The ground-state spin of Cr₁₅ as a ring of 15 with second-neighbour bonds

All 15 sites are Cr³⁺ (s = 3/2). H = Σ J Sᵢ·Sⱼ over 30 bonds (model values, cm⁻¹):
J = 16 on 1–3, 1–14, 2–4, 2–15, 3–5, 4–6, 5–7, 6–8, 7–9, 8–10, 9–11, 10–12, 11–13, 12–14, 13–15
J = 12 on 1–2, 1–15, 2–3, 3–4, 4–5, 5–6, 6–7, 7–8, 8–9, 9–10, 10–11, 11–12, 12–13, 13–14, 14–15
Without diagonalizing, which total spin from 1/2 to 45/2 has the least energy E(S)? M is the total Sᶻ.

Bounds are rounded outwards (lower ones down, upper ones up) unless marked “about”. Differences and the percentage come from the printed bounds.

Lieb–Mattis fails on the loop 1–2–3–1, with its 3 antiferromagnetic bonds. A best collinear state turns 2, 3, 6, 7, 10, 11, 14 down and frustrates 1–15, 2–3, 4–5, 6–7, 8–9, 10–11, 12–13, 13–15, for an energy −945 + 2×225 = −495 and |M| = 3/2. A matrix-product state certifies E(1/2) ≤ −715.06. Any sector with a lower bound above that is out.

Split H − 85M into solvable pieces and their symmetry images, whose minima add up to a lower bound. S(A) sums the spins on the sites A, and a ⊗ b → c gives the sizes of two spins and of their sum. M′ is a piece's own M:
  10 S₁·S₃ − 20M′ is least at 3/2 ⊗ 3/2 → 1: 10×(−2.75) − 20×1 = −47.5 [15 images]
  3 S(1,2,3)² − 15M′ is least at spin 3/2: 3×3.75 − 15×(3/2) = −11.25 [15 images]
Bonds in several pieces get their full J: 2×6 = 12 on 1–2; 10 + 6 = 16 on 1–3 (and bonds equivalent by symmetry). The pieces' fields total 2×20 + 3×15 = 85 on every site. Subtract the squares' s(s+1) terms, 506.25. The sum is −15×47.5 − 15×11.25 − 506.25 = −1387.5, so at M = S, E(S) ≥ −1387.5 + 85S. That reaches −715.06 at S ≈ 7.91, and excludes S ≥ 17/2.

A moment bound minimizes ⟨H⟩ requiring only ⟨O†O⟩ ≥ 0 for spin polynomials O of a given degree (at degree 3, scalars and vectors on connected sites), and that S² acts as S(S+1) in the moments used. Optimality adds two facts about a sector's lowest state: ⟨[H, Sᵢ·Sⱼ×Sₖ]⟩ = 0, and ⟨[O, [H, O]]⟩ ≥ 0 for O = Σ c Sᵢ·Sⱼ. Certified bounds on E(S) (costs are for S = 1/2), with a dash where one wasn't run:
S | multiplets | degree 1 (7 moments, <0.1 s) ≥ | degree 2 (231, 0.4 s) ≥ | + optimality (231, 0.4 s) ≥ | + degree 3 (1185, 5 s) ≥ | trial ≤
1/2 | 4,833,010 | −948.65 | −732.22 | −729.60 | −721.10 | −715.06
3/2 | 8,976,188 | −939.67 | −722.96 | −720.26 | −712.06 | −702.89
5/2 | 1.2×10⁷ | −924.70 | −707.19 | – | – | –
7/2 | 1.3×10⁷ | −903.74 | −685.00 | – | – | –
9/2 | 1.3×10⁷ | −876.80 | −656.40 | – | – | –
11/2 | 1.2×10⁷ | −843.87 | −621.37 | – | – | –
13/2 | 1.0×10⁷ | −804.95 | −579.88 | – | – | –
15/2 | 7,884,800 | −760.05 | −531.93 | – | – | –
The spins not listed are already excluded.

Degree 1 removes none; degree 2 removes S = 5/2 to 15/2; optimality removes none; degree 3 removes S = 3/2. E(1/2) is enclosed to 6.04 cm⁻¹ (0.84% of 715.06). So the ground state has S = 1/2, and not the collinear 3/2. The lowest level of another spin lies between −712.06 + 715.06 = 3 and −702.89 + 721.1 = 18.21 cm⁻¹ higher. In H − hM, no higher spin crosses before h = 3 cm⁻¹, about 3.2 T at g = 2 (0.9337 cm⁻¹ per tesla).

Uncertified, symmetrized ⟨Sᵢ·Sⱼ⟩ at S = 1/2 in the last relaxation (trial state in brackets), for one bond of each symmetry class: −0.35 (−0.33) on 1–2, −2.74 (−2.73) on 1–3.